Weighted Anderson clusters for the spin-½ Heisenberg bond-alternating diamond chain

Each cell n ∈ ℤ has spins aₙ, bₙ and cₙ of length ½ (ħ = 1), and

H = Σₙ [aₙ·bₙ + aₙ·cₙ + 0.5 (bₙ·aₙ₊₁ + cₙ·aₙ₊₁) + 0.25 bₙ·cₙ].

Bound the ground-state energy per cell, e, by sharing each coupling among its copies in a finite cluster, equally and then optimally.

Gaps come from the printed, rounded bounds.

If the translates of K add up to H, then e is at least K's lowest level. All bounds are verified and rounded outwards. On the consecutive sites a₁, b₁, c₁, a₂ (written a₁…a₂), equal shares give

K = a₁·b₁ + a₁·c₁ + (1/2) (b₁·a₂ + c₁·a₂) + (1/4) b₁·c₁.

For total spin 0, with a₁ + b₁ of length 0 or 1, the matrix is [[−9/8, −5√3/16], [−5√3/16, −1/2]]. The sectors of K begin at −1.4375 for total spin 0 (2 multiplets), −0.828 for 1 (3) and 0.8125 for 2 (1). So e ≥ −1.4375.

On c₁…a₃, equal shares give

K = a₂·b₂ + a₂·c₂ + (1/2) b₂·a₃ + (1/4) (c₁·a₂ + c₂·a₃ + b₂·c₂).

The sectors of K begin at −1.3354 for total spin ½ (5 multiplets), −0.863 for 3/2 (4) and 0.8125 for 5/2 (1). So e ≥ −1.336.

The lowest multiplet has ⟨c₁·a₂⟩ = −0.10 and ⟨c₂·a₃⟩ = −0.41. To first order, moving part of a positive coupling to a copy with a higher mean raises the level. Optimizing and rounding gives

K = a₂·b₂ + a₂·c₂ + 0.5 b₂·a₃ + 0.5 c₁·a₂ + 0.25 b₂·c₂.

The sectors of K begin at −1.294 for total spin ½, −0.941 for 3/2 and 0.8125 for 5/2. So e ≥ −1.294.

Matrix-product states of bond dimension χ give e ≤ −1.051 (χ = 2), −1.0845 (χ = 4) and −1.0847 (χ = 8 to 48). For 12 of the 29 clusters tried, picked by their results, the table has the lower bound with equal shares, that level's total spin, and the bound with optimized shares. A gap is the distance to −1.0847 as a fraction of |e| ≈ 1.0847.

cluster | spins | states | equal shares | total spin | gap | optimized | gap | time
a₁…a₂ | 4 | 16 | −1.4375 | 0 | 33% | −1.4375 | 33% | 0.01 s
b₁…c₂ | 5 | 32 | −1.113 | 3/2 | 2.6% | −1.113 | 2.6% | 0.01 s
a₁…c₂ | 6 | 64 | −1.153 | 1 | 6.3% | −1.109 | 2.2% | 0.02 s
c₁…c₃ | 7 | 128 | −1.124 | 3/2 | 3.6% | −1.105 | 1.9% | 0.03 s
b₁…c₃ | 8 | 256 | −1.100 | 2 | 1.4% | −1.098 | 1.2% | 0.06 s
a₁…c₃ | 9 | 512 | −1.123 | 3/2 | 3.5% | −1.095 | 0.95% | 0.1 s
c₁…c₄ | 10 | 1024 | −1.107 | 2 | 2.1% | −1.0938 | 0.84% | 0.4 s
b₁…c₄ | 11 | 2048 | −1.096 | 3/2 | 1.0% | −1.0918 | 0.65% | 1 s
a₁…c₄ | 12 | 4096 | −1.111 | 2 | 2.4% | −1.0904 | 0.53% | 3 s
b₁…a₅ | 12 | 4096 | −1.175 | 1 | 8.3% | −1.0918 | 0.65% | 7 s
c₁…b₅ | 12 | 4096 | −1.159 | 2 | 6.8% | −1.0938 | 0.84% | 6 s
c₁…c₅ | 13 | 8192 | −1.100 | 5/2 | 1.4% | −1.0900 (unconverged) | 0.49% | 9 s

So −1.0900 ≤ e ≤ −1.0847. The lower bound comes from the row c₁…c₅, by a separate certificate that is not printed. Optimized, a₁…c₃ already beats the −1.096 of eleven spins with equal shares. The cluster c₁…b₅, which cuts a₁·c₁, b₁·a₂, b₁·c₁ on the left and a₅·c₅, b₅·a₆, b₅·c₅ on the right, leaves an optimized gap of 0.0091, which is 1.6 times the 0.0057 of a₁…c₄, which cuts b₀·a₁, c₀·a₁ on the left and b₄·a₅, c₄·a₅ on the right. On b₁…c₄ optimizing gains 0.0042. With the rest kept equal, reweighting aₙ·bₙ and aₙ·cₙ alone recovers 19% of the unrounded gain; bₙ·aₙ₊₁ and cₙ·aₙ₊₁ alone, 17%; bₙ·cₙ alone, 19% (separate gains need not add up).

On a₁…c₄, the rounded shares below, listed from left to right, prove e ≥ −1.0904. At the optimum, some state of the lowest level gives all copies of a term one mean. The means are uncertified.

term | copies' means at equal shares | new shares | common mean at the optimum | trial state
aₙ·bₙ | −0.49, −0.42, −0.42, −0.44 | 0.02, 0.23, 0.45, 0.3 | −0.454 | −0.455
aₙ·cₙ | −0.49, −0.42, −0.42, −0.44 | 0.02, 0.23, 0.45, 0.3 | −0.454 | −0.455
bₙ·aₙ₊₁ | −0.28, −0.29, −0.28 | 0.1, 0.23, 0.17 | −0.245 | −0.237
cₙ·aₙ₊₁ | −0.28, −0.29, −0.28 | 0.1, 0.23, 0.17 | −0.245 | −0.237
bₙ·cₙ | 0.25, 0.25, 0.25, 0.25 | 0.05, 0.14, −0.14, 0.2 | 0.250 | 0.250

Periodic rings have the uncertified energies per cell −1.0881 for 3 cells (inside [−1.0900, −1.0847]), −1.0854 for 4 (inside) and −1.0849 for 5 (inside).

With coupling J on bₙ·cₙ, the cluster c₁…a₃ has these rounded best shares. The upper bounds use χ ≤ 16.

J | equal-share bound | shares of cₙ·aₙ₊₁ | e ≥ | e ≤
0.125 | −1.366 | 0.5, 0 | −1.319 | −1.115
0.375 | −1.306 | 0.5, 0 | −1.271 | −1.053
0.5 | −1.277 | 0.5, 0 | −1.250 | −1.022
0.75 | −1.220 | 0.4, 0.1 | −1.208 | −0.959